Temple and Lehmann bounds for a power-law potential in the s wave

In the continuum in three dimensions, H = −∇² + V(r) (ħ = 1, mass ½), with V(r) = r^(1/8). Bound the lowest level E with ℓ = 0, using N-term polynomials in r times r e^(−0.3r) or in r² times r e^(−0.025r²) as reduced radial functions. Errors are relative to the kinetic energy.

Bounds are rounded outwards (lower ones down, upper ones up), and Temple's parameter ρ is rounded down. Errors and the gap come from the printed numbers.

Temple's bound, E ≥ ⟨H⟩ − σ²/(ρ − ⟨H⟩) with σ² = ⟨H²⟩ − ⟨H⟩², follows from (H − E)(H − ρ) ≥ 0. It needs a ρ above ⟨H⟩ and no higher than the rest of this sector's spectrum. Interval arithmetic shows V ≥ 1.4313 − 0.00193536/sinh²(0.12r) − 0.33094656 sech²(0.12r). That Pöschl–Teller potential, a constant plus α²s(s − 1)/sinh²(αr) − α²b(b + 1) sech²(αr) with α = 0.12, s = 0.84 and b = 4.32, adds −α²(b − s − 2n)² to that constant for n nodes. It therefore has its second level at 1.4313 − (0.12·1.48)² ≈ 1.3998, so take ρ = 1.399. For reference, node counting gives 1.282876468 < E < 1.282876469, with a kinetic energy near 0.0755. The tables give the N-term Ritz upper bound, that state's variance and Temple bound, and Lehmann's lower bound. Brackets give errors from the middle of the node count's interval.

For u = r e^(−0.3r), Hu/u = 0.6/r − 0.09 + r^(1/8). ⟨1/r⟩ = 0.3 and ⟨r^(1/8)⟩ ≈ 1.19990, so ⟨H⟩ ≈ 1.28990. The square is 0.36/r² − 0.108/r + 1.2/r^(7/8) + 0.0081 − 0.18r^(1/8) + r^(1/4), so ⟨H²⟩ ≈ 0.06480 − 0.03240 + 0.40655 + 0.00810 − 0.21598 + 1.44826 ≈ 1.67933 and σ² ≈ 0.01549. Temple subtracts 0.01549/0.1091 ≈ 0.1420.
With u normalized and ru added, the matrices of 1, H and H² are S ≈ [[1, 5], [5, 33.3333]], H ≈ [[1.2899, 6.39948], [6.39948, 43.9651]] and G ≈ [[1.67933, 8.13455], [8.13455, 58.3022]]. From the unrounded entries, Ritz's equation is λ² − 2.756044λ + 1.890879 ≈ 0. Lehmann's bound, the best Temple bound in the span, is the root below ρ of det(G − ρH − λ(H − ρS)), here λ² − 4.576436λ + 4.221183 ≈ 0.
N | Ritz | its σ² | its Temple bound | Lehmann
1 | 1.2899 (9.3%) | 0.0155 | 1.147 (180%) | 1.147 (180%)
2 | 1.2883 (7.2%) | 0.00790 | 1.2169 (87%) | 1.2808 (2.8%)
3 | 1.28353 (0.87%) | 0.000601 | 1.2783 (6.1%) | 1.28236 (0.68%)
4 | 1.282895 (0.025%) | 0.0000310 | 1.28262 (0.34%) | 1.282809 (0.089%)
6 | 1.2828814 (0.0065%) | 7.91×10⁻⁶ | 1.282813 (0.084%) | 1.282857 (0.026%)
8 | 1.28287658 (0.00015%) | 4.36×10⁻⁶ | 1.282839 (0.050%) | 1.282865 (0.015%)
At N = 8 (40 ms), the Ritz state's innermost 1% of probability carries 97% of σ², and its outermost 1% carries under 1%. The node count's ρ = 1.411 would take Lehmann's bound to 1.2828684 (0.011%).

For u = r e^(−0.025r²), Hu/u = 0.15 + r^(1/8) − 0.0025r². ⟨r^(1/8)⟩ ≈ 1.2108309 and ⟨r²⟩ = 30, so ⟨H⟩ ≈ 1.2858309. The square is 0.0225 + 0.3r^(1/8) + r^(1/4) − 0.00075r² − 0.005r^(17/8) + 0.00000625r⁴, so ⟨H²⟩ ≈ 0.02250000 + 0.36324927 + 1.47119447 − 0.02250000 − 0.18919233 + 0.00937500 ≈ 1.6546264 and σ² ≈ 0.0012653. Temple subtracts 0.0012653/0.11317 ≈ 0.01118.
Adding r²u gives S ≈ [[1, 30], [30, 1500]], H ≈ [[1.28583, 38.5885], [38.5885, 2021.72]] and G ≈ [[1.65463, 49.6782], [49.6782, 2736.83]]. From the unrounded entries, Ritz's equation is λ² − 2.7252663λ + 1.8508702 ≈ 0. Lehmann's is λ² − 2.801499λ + 1.946201 ≈ 0.
N | Ritz | its σ² | its Temple bound | Lehmann
1 | 1.2859 (4.0%) | 0.00127 | 1.2746 (11%) | 1.2746 (11%)
2 | 1.28583 (3.9%) | 0.00126 | 1.2746 (11%) | 1.2746 (11%)
3 | 1.28344 (0.75%) | 0.000533 | 1.2788 (5.4%) | 1.2795 (4.5%)
4 | 1.28333 (0.60%) | 0.000456 | 1.2793 (4.7%) | 1.2797 (4.2%)
6 | 1.28303 (0.20%) | 0.000244 | 1.2809 (2.6%) | 1.2811 (2.4%)
8 | 1.282944 (0.089%) | 0.000155 | 1.2816 (1.7%) | 1.2817 (1.6%)
At N = 8 (50 ms), the Ritz state's innermost 1% of probability carries 53% of σ², and its outermost 1% carries 4%.

With ρ = 1.399, the tables give at best 1.282865 ≤ E ≤ 1.28287658, a gap of 0.015%.